Order of two Bloch levels at k = (1, 0, 0) in a base-centred orthorhombic lattice with space group Cmcm

A particle in the infinite continuum has H = −∇² + V, with

V = C₁ + C₂
C₁ = cos x cos y
C₂ = cos x sin y sin z

The coordinates are the phases bᵢ·r of the conventional cell's reciprocal basis, so ∇² = ∂x² + 1.5∂y² + 2∂z², with energies in units of ħ²b₁²/2m. Reciprocal vectors G = (h, j, l) have integer entries with h + j even, and |G|² = h² + 1.5j² + 2l².

At Bloch vector k = (1, 0, 0), sector A is even under (x, y, z) → (−x, y, z), (x, −y, z + π) and (x, y, −z + π). Sector B is even under (x, −y, z + π), and odd under (−x, y, z) and (−x, y, −z + π). Bound their lowest levels, E_A and E_B, and Δ = E_B − E_A.

Bounds are rounded outwards (lower ones down, upper ones up). Percentages, and bounds on Δ for this V, come from the printed numbers.

Term by term V ≥ −(1×1 + 1×1) = −2, and subdividing the cell proves V ≥ v = −1.42.

Sector A has symmetrized waves of kinetic energy 1, 1.5, 3.5, …, of which seven are needed.

function | kinetic energy t | mean square
f₁ = cos x | 1 | 1/2
f₂ = cos y | 1.5 | 1/2
f₃ = sin y sin z | 3.5 | 1/4
f₄ = cos 2x cos y | 5.5 | 1/4
f₅ = cos x cos 2y | 7 | 1/4
f₆ = cos 2x sin y sin z | 7.5 | 1/8
f₇ = cos x sin 2y sin z | 9 | 1/8

C₁f₁ = (1/2) f₂ + (1/2) f₄
C₂f₁ = (1/2) f₃ + (1/2) f₆
Vf₁ = 0.5 f₂ + 0.5 f₃ + 0.5 f₄ + 0.5 f₆
C₁f₂ = (1/2) f₁ + (1/2) f₅
C₂f₂ = (1/2) f₇
Vf₂ = 0.5 f₁ + 0.5 f₅ + 0.5 f₇

So f₁ has energy θ = 1, and squared couplings (after normalization) w₂ = 0.5² = 0.25, w₃ = 0.5²/2 = 0.125, w₄ = 0.5²/2 = 0.125 and w₆ = 0.5²/4 = 0.0625. Orthogonal to f₁ and f₂, H ≥ t + v ≥ 3.5 − 1.42 = 2.08. So E = 0.58 is a lower bound if the Schur complement of H − E on f₁ and f₂ is nonnegative. Each other function lowers that by at most the product of its couplings over t + v − E, which leaves 1/2 × [[a, b], [b, c]], with
a = 0.42 − 0.125/1.5 − 0.125/3.5 − 0.0625/5.5 ≥ 0.289
c = 0.92 − 0.125/5 − 0.0625/7 ≥ 0.886
b = 0.5
As a > 0 and ac ≥ b², E_A ≥ 0.58. From above, f₁ + u f₂ has energy (1 + u + 1.5 u²)/(1 + u²), and u = −0.62 gives E_A ≤ 0.70.

Sector B starts at t = 1, 5.5, 7, …, of which eight are needed.

function | t | mean square
g₁ = sin x | 1 | 1/2
g₂ = sin 2x cos y | 5.5 | 1/4
g₃ = sin x cos 2y | 7 | 1/4
g₄ = sin 2x sin y sin z | 7.5 | 1/8
g₅ = sin 3x | 9 | 1/2
g₆ = sin x sin 2y sin z | 9 | 1/8
g₇ = sin 3x cos 2y | 15 | 1/4
g₈ = sin 3x sin 2y sin z | 17 | 1/8

C₁g₁ = (1/2) g₂
C₂g₁ = (1/2) g₄
Vg₁ = 0.5 g₂ + 0.5 g₄
C₁g₂ = (1/4) g₁ + (1/4) g₃ + (1/4) g₅ + (1/4) g₇
C₂g₂ = (1/4) g₆ + (1/4) g₈
Vg₂ = 0.25 g₁ + 0.25 g₃ + 0.25 g₅ + 0.25 g₆ + 0.25 g₇ + 0.25 g₈

Here θ = 1, and w₂ = 0.5²/2 = 0.125 and w₄ = 0.5²/4 = 0.0625. Keeping g₁ and g₂, with E = 0.9599 below 7 − 1.42:
a = 0.0401 − 0.0625/5.1201 ≥ 0.02789
c = 2.27005 − 0.03125/4.6201 − 0.078125/6.6201 − 0.03125/12.6201 − 0.015625/14.6201 ≥ 2.24793
b = 0.25
As a > 0 and ac ≥ b², E_B ≥ 0.9599. From above, g₁ + u g₂ has energy (1 + 0.5 u + 2.75 u²)/(1 + 0.5 u²), and u = −0.11 gives E_B ≤ 0.9724.

So far 0.2599 ≤ Δ ≤ 0.3924, which already puts A lower. Now let P project on a sector's n functions of least kinetic energy, listed above or not. Ritz's upper bound ignores the rest. Schur's lower bound keeps the couplings to them, but lowers V to −1.42 among them. Aronszajn's lowers W = V + 1.42 ≥ 0 to WP(PWP)⁻¹PW, and also bounds the second level, which Temple's inequality needs.

sector | n | Ritz (upper) | Schur | Aronszajn | Temple | (upper − best lower)/splitting | time
A | 1 | 1.00 | −0.16 | 0.00 | −6.39 | 296% | 5 ms
A | 3 | 0.659 | 0.615 | 0.617 | 0.484 | 12% | 5 ms
A | 9 | 0.62499 | 0.62487 | 0.62488 | 0.62371 | 0.033% | 5 ms
A | 22 | 0.6248927 | 0.6248904 | 0.6248904 | 0.6248517 | 0.00068% | 6 ms
B | 1 | 1.000 | 0.947 | 0.949 | 0.941 | 15% | 5 ms
B | 3 | 0.973 | 0.960 | 0.960 | 0.958 | 3.8% | 4 ms
B | 7 | 0.962618 | 0.962560 | 0.962560 | 0.962436 | 0.017% | 5 ms
B | 16 | 0.9625662 | 0.9625649 | 0.9625649 | 0.9625608 | 0.00038% | 4 ms

Hence 0.3376722 ≤ Δ ≤ 0.3376758, and A is lower. Among all the levels at this k (uncertified), E_A is band 1 and E_B is band 2.

First-order perturbation theory gives Δ = 0, missing the splitting. Second order gives 1 − 0.25/0.5 − 0.125/2.5 − 0.125/4.5 − 0.0625/6.5 ≈ 0.412607 for A, which is provably too low, by about 63% of |Δ|. For B it gives 1 − 0.125/4.5 − 0.0625/6.5 ≈ 0.962607, which is provably too high, by about 0.012% of |Δ|.

By Hellmann–Feynman, ⟨C⟩ is a level's slope in that term's amplitude. Every term has mean 0 in f₁ and g₁. The means in the converged states are uncertified, and the last column is proved.

term | mean in state A | in state B | Δ without the term
C₁ | −0.48 | −0.06 | [0.0493, 0.0494]
C₂ | −0.08 | −0.02 | [0.306, 0.307]